Blume–Emery–Griffiths model on the kagome lattice, with J₁, K₁, h and D

The infinite kagome lattice consists of the integer points (x, y) with x and y not both even, with metric R² = x² + xy + y². Each site has a spin S = 0 or ±1, and H = Σ J SᵢSⱼ + Σ K Sᵢ²Sⱼ² + Σ D Sᵢ² − Σ h Sᵢ, counting each pair once, with couplings labelled by symmetry class.

class | R² | example | pairs per site
1 | 1 | (1,0) to (0,1) | 2

Bound the ground-state energy per site, E₀, for (J₁, K₁, h, D) = (3, 3, 1, 3), (3, 2, 12, −1), (3, 1, 2, 1), (3, −3, 1, 2), (3, 3, 12, 1) and (−3, 1, 2, 3).

With spatial averages M = ⟨S⟩, Q = ⟨S²⟩, C = ⟨SᵢSⱼ⟩ and X = ⟨Sᵢ²Sⱼ²⟩, the energy per site is E = 2J₁C₁ + 2K₁X₁ − hM + DQ. An inequality that holds in every state of a small cluster can be averaged over all the cluster's symmetry images. That makes it a linear constraint on these moments in any configuration, periodic or not. Below, a, b, c, … are the values on a cluster's sites, in order, and brackets give the classes of their pairs. Each step adds a constraint that the last optimum violates, and minimizes E again. The steps were picked from a wider search, with the final certificate known.

For (3, 3, 1, 3), E = −M + 3Q + 6C₁ + 6X₁. Term by term, E ≥ −7 at the moments (M, Q, C₁, X₁) = (1, 0, −1, 0).
On the site a (1,0), the integer N = a has ⟨N⟩ = M and ⟨N²⟩ = Q, so N(N−1) ≥ 0 gives L₁ = −M + Q ≥ 0. It was −1 at the last optimum; now linear programming gives E ≥ −6 at (0, 0, −1, 0).
On (1,0), (0,1) [in class 1], (a+b)(a+b−1) ≥ 0 gives L₂ = −M + Q + C₁ ≥ 0. It was −1; now E ≥ −5 at (−1, 0, −1, 0).
On the sites of L₂, (a+b)(a+b+1) ≥ 0 gives L₃ = M + Q + C₁ ≥ 0. It was −2; now E ≥ −3 at (0, 1, −1, 0).
On the sites of L₂, ab + a²b² ≥ 0 in all 3² states, so L₄ = C₁ + X₁ ≥ 0. It was −1; now E ≥ 0 at (0, 0, 0, 0).
The certificate is E = 2L₂ + L₃ + 3L₄ + 3X₁, in which no term is negative. From above, a search of periodic cells suggests S = 0 everywhere. Per cell SᵢSⱼ sums to 0 over 6 pairs, which matches the optimum, so E₀ = 0.
Relative to the ordering energy (a uniformly random configuration’s energy minus this one’s), 14/3, the gap went 150%, 129%, 107%, 64%, 0, and dropping one constraint reopens it to 64% (L₄). Dropping just L₂ or L₃ costs nothing. For general couplings the multipliers are (h + D)/2 on L₂, (D − h)/2 on L₃, 2J₁ − D on L₄ and 2K₁ + D − 2J₁ on X₁. Varying D alone, the proof holds for 1 ≤ D ≤ 6. Below 1 the structure is beaten by S = +1 where x + y ≡ 0 mod 2; otherwise S = 0 (3-site cell), with moments (1/3, 1/3, 0, 0).

For (3, 2, 12, −1), E = −12M − Q + 6C₁ + 4X₁. With L₁ to L₄, E ≥ −13 at (1, 1, 0, 0).
On the sites of L₂, (a+b−1)(a+b−2) ≥ 0 gives L₅ = 1 − 3M + Q + C₁ ≥ 0. It was −1; now E ≥ −9 at (2/3, 1, 0, 0).
On the sites of L₂, −a² − b² + a²b² ≥ −1 in all 3² states, so L₆ = 1 − 2Q + X₁ ≥ 0. It was −1; now E ≥ −13/2 at (1/2, 1/2, 0, 0).
On the equilateral triangle a (1,0), b (0,1), c (1,1) [all pairs in class 1], (a+b+c−1)(a+b+c−2) ≥ 0 gives L₇ = 2 − 9M + 3Q + 6C₁ ≥ 0. It was −1; now E ≥ −11/2 at (1/2, 1/2, 1/6, 0).
On the sites of L₂, −ab + a²b² ≥ 0 in all 3² states, so L₈ = −C₁ + X₁ ≥ 0. It was −1/6; now E ≥ −16/3 at (2/3, 2/3, 1/3, 1/3).
The certificate is E + 16/3 = (1/2)L₅ + (5/2)L₆ + (7/6)L₇ + (3/2)L₈. Take S = 0 where y ≡ 0 mod 2; otherwise S = +1 (3-site cell). Per cell SᵢSⱼ sums to 2 over 6 pairs, which matches the optimum, so E₀ = −16/3.
Relative to the ordering energy, 10/9 + 16/3 = 58/9, the gap went 119%, 57%, 18%, 2.6%, 0, and dropping one constraint reopens it to 36% (L₆), 18% (L₇) or 2.6% (L₈). Dropping just L₅ costs nothing. For general couplings the multipliers are (5h − 12J₁ − 12K₁ − 3D)/6 on L₅, (h − 3D)/6 on L₆, (4J₁ + 4K₁ − h + D)/6 on L₇ and (12K₁ − h + 3D)/6 on L₈. Varying h alone, the proof holds for 57/5 ≤ h ≤ 19. Above 19 the structure is beaten by S = +1 everywhere, with moments (1, 1, 1, 1).

For (3, 1, 2, 1), E = −2M + Q + 6C₁ + 2X₁. With L₁ to L₈, E ≥ −5/2 at (−1/18, 17/18, −8/9, 8/9).
On the sites of L₇, (a+b+c)(a+b+c−1) ≥ 0 gives L₉ = −M + Q + 2C₁ ≥ 0. It was −7/9; now E ≥ −3/4 at (−1/4, 3/4, −1/2, 1/2).
On the sites of L₇, (a+b+c)(a+b+c+1) ≥ 0 gives L₁₀ = M + Q + 2C₁ ≥ 0. It was −1/2; now E ≥ −2/3 at (0, 2/3, −1/3, 1/3).
The certificate is E + 2/3 = (4/3)L₄ + (2/3)L₆ + (13/6)L₉ + (1/6)L₁₀. Take S = −1 at (1,0); S = +1 at (0,1); otherwise S = 0, with periods (2,0), (0,2) (3-site cell). Per cell SᵢSⱼ sums to −2 over 6 pairs, which matches the optimum, so E₀ = −2/3.
Relative to the ordering energy, 14/9 + 2/3 = 20/9, the gap went 83%, 3.8%, 0, and dropping one constraint reopens it to 15% (L₄), 15% (L₆), 33% (L₉) or 3.8% (L₁₀). As C₁ = −1/3 − (1/3)L₄ + (1/3)L₆ + (1/3)L₉ + (1/3)L₁₀, any configuration within ε of E₀ has −1/3 − (1/4)ε ≤ C₁ ≤ −1/3 + 2ε.

For (3, −3, 1, 2), E = −M + 2Q + 6C₁ − 6X₁. With L₁ to L₁₀, E ≥ −7 at (0, 1, −1/2, 1).
On the sites of L₇, 2a² + 2b² + 2c² + 3ab + 3ac + 3bc − a²b² − a²c² − b²c² ≥ 0 in all 3³ states, so L₁₁ = 2Q + 3C₁ − X₁ ≥ 0. It was −1/2; now E ≥ −19/3 at (1/3, 1, −1/3, 1).
The certificate is E + 19/3 = L₉ + (4/3)L₁₁ + (5/3)(1 − Q) + (14/3)(1 − X₁). Take S = −1 where y ≡ 0 mod 2; otherwise S = +1 (3-site cell). Per cell SᵢSⱼ sums to −2 over 6 pairs, which matches the optimum, so E₀ = −19/3.
Relative to the ordering energy, −4/3 + 19/3 = 5, the gap went 13%, 0, and dropping one constraint reopens it to 13% (L₁₁). Dropping just L₉ costs nothing. As C₁ = −1/3 + (1/3)L₁₁ + (2/3)(1 − Q) − (1/3)(1 − X₁), any configuration within ε of E₀ has −1/3 − (1/14)ε ≤ C₁ ≤ −1/3 + (2/5)ε.

For (3, 3, 12, 1), E = −12M + Q + 6C₁ + 6X₁. With L₁ to L₁₁, E ≥ −25/6 at (7/18, 1/2, 0, 0).
On the sites of L₇, −a² − b² − c² + a²b² + a²c² + b²c² ≥ −1 in all 3³ states, so L₁₂ = 1 − 3Q + 3X₁ ≥ 0. It was −1/2; now E ≥ −11/3 at (1/3, 1/3, 0, 0).
The certificate is E + 11/3 = 4L₁ + (5/6)L₇ + (1/2)L₉ + 2L₁₂. Take S = +1 where x + y ≡ 0 mod 2; otherwise S = 0 (3-site cell). Per cell SᵢSⱼ sums to 0 over 6 pairs, which matches the optimum, so E₀ = −11/3.
Relative to the ordering energy, 10/3 + 11/3 = 7, the gap went 7.1%, 0, and dropping one constraint reopens it to 12% (L₇) or 7.1% (L₁₂). Dropping just L₁ or L₉ costs nothing. For general couplings the multipliers are 2K₁ + D − J₁ on L₁, (h − 2K₁ − D)/6 on L₇, (2J₁ + 2K₁ − h + D)/2 on L₉ and 2K₁/3 on L₁₂. Varying K₁ alone, the proof holds for 5/2 ≤ K₁ ≤ 11/2. Below 5/2 the structure is beaten by S = 0 where y ≡ 0 mod 2; otherwise S = +1 (3-site cell), with moments (2/3, 2/3, 1/3, 1/3).

For (−3, 1, 2, 3), E = −2M + 3Q − 6C₁ + 2X₁. With L₁ to L₁₂, E ≥ −4 at (0, 0, 1, 1).
On the sites of L₂, (a−b)(a−b−1) ≥ 0 gives L₁₃ = Q − C₁ ≥ 0. It was −1; now E ≥ −3 at (1, 1, 1, 1).
The certificate is E + 3 = 2L₁ + 2L₈ + L₁₃ + 3(1 − C₁). Take S = +1 everywhere. Per cell SᵢSⱼ sums to 6 over 6 pairs, which matches the optimum, so E₀ = −3.
Relative to the ordering energy, 26/9 + 3 = 53/9, the gap went 17%, 0, and dropping one constraint reopens it to 17% (L₁₃). Dropping just L₁ or L₈ costs nothing. As M = 1 − L₁ + L₁₃ − (1 − C₁), and M ≤ 1 always, any configuration within ε of E₀ has 1 − (1/2)ε ≤ M ≤ 1.

The searches whose results were kept took 0.2 s.